Two bosons and an impurity in a one-dimensional trap

Two identical bosons A of mass 1 and an atom B of mass 2 move on a continuous line, each in a harmonic trap with ħ = ω = 1. Pairs repel by gδ(x − x′), with g(AA) = 5 and g(AB) = 1. E is the lowest level of odd parity of the internal motion, without the centre of mass's ½.

Bounds are rounded outwards (lower ones down, upper ones up). Gaps come from the printed numbers.

In mass-scaled coordinates this is a plane oscillator, where a pair of reduced mass μ makes a δ line of strength γ = g√μ: 5√(1/2) = 3.5355 for AA and 1√(2/3) = 0.81650 for AB. Each ordering fills a wedge of angle φ, with cos²φ = (1/2) × (2/3)/1² = 1/3 (54.736°) for AAB and cos²φ = (2/3) × (2/3)/2² = 1/9 (70.529°) for ABA. Free levels are 2, 4, 4, 6, 6, 6, 8, 8, …, and hard cores on all three pairs give 1 + 180°/54.736° in AAB, so 2 ≤ E ≤ 4.289.

In the free state with (1, 0) quanta along and across AA, √π V = 3.5355 + 2 × 0.81650 × 1/3 ≈ 4.080, so first order estimates 2 + 4.080/√π = 4.302, beyond even the hard-core value.

Weinstein weakens each line by letting it act on only n Hermite modes. With G their free resolvent, each negative eigenvalue of 1/γ + G(ε) is a level lifted above ε. Take ε = 3.06 and the mode x exp(−x²/2), which leaves 1.56 for the motion across. On one line G = Γ(−0.53)/2Γ(−0.03) = 0.0524. Between lines whose directions differ by θ, √π G = Σⱼ C(2j, j) 4⁻ʲ cos²ʲ⁻¹θ (cos²θ − 2j sin²θ)/(2j + 2 − ε):
AA and AB, θ = 54.736°: √(1/3) × [−1/1.06 − (1/2)/0.94 − (7/24)/2.94 − (55/432)/4.94 − (175/3456)/6.94 + …], so the whole series gives G = −0.5247
AB and the other AB, θ = 180° − 70.529°: −√(1/9) × [−1/1.06 − (5/6)/0.94 − (31/216)/2.94 − (235/11664)/4.94 − 0.00263/6.94 + …], so G = 0.3542.
On AA and the normalized sum of the AB modes (whose coupling to AA gains √2), 1/γ + G = [[0.2828 + 0.0524, −0.7420], [−0.7420, 1.2247 + 0.0524 + 0.3542]], with eigenvalues −0.0019 and 1.97. Of one free level under 3.06, none can stay, so E ≥ 3.06. At 3.11, [[0.378, −0.737], [−0.737, 1.676]] lifts zero of one, too few.

Rayleigh–Ritz with polynomials in each wedge's polar coordinates gives upper bounds. Gaps are relative to the shift from 2, about 1.11.
n | trial functions | lower | upper | gap | time
1 | 4 | 3.06 | 3.41 | 32% | 40 ms
2 | 12 | 3.1065 | 3.1128 | 0.57% | 50 ms
4 | 40 | 3.10957 | 3.10994 | 0.033% | 50 ms
8 | 84 | 3.109887 | 3.109936 | 0.0044% | 70 ms
16 | 180 | 3.1099280 | 3.1099355 | 0.00068% | 0.13 s
32 | 288 | 3.1099342 | 3.1099355 | 0.00012% | 0.29 s
So 3.1099342 ≤ E ≤ 3.1099355. Eight modes give 2.217 without AA (whose trial ⟨V⟩ is 0.289) and 2.726 without AB (whose trial ⟨V⟩ is 0.271).

The same methods enclose the other low levels of this symmetry.
level | free | bounds (lower at n = 8) | all cores hard
second | 4 | [4.954192, 4.954196] | 1 + 360°/70.529° ≈ 6.104 in ABA
third | 4 | [5.02186, 5.02205] | 3 + 180°/54.736° ≈ 6.289 in AAB
fourth | 6 | [6.625036, 6.625037] | 1 + 360°/54.736° ≈ 7.577 in AAB
fifth | 6 | [6.927598, 6.927614] | 3 + 360°/70.529° ≈ 8.104 in ABA
sixth | 6 | [6.95454, 6.95497] | 5 + 180°/54.736° ≈ 8.289 in AAB

Scaling all couplings:
g(AA), g(AB) | lower at n = 16 | upper
0.5, 0.1 | 2.2077881 | 2.2077883
2.5, 0.5 | 2.7441831 | 2.7441861
10, 2 | 3.498623 | 3.498636
50, 10 | 4.0954847 | 4.0954920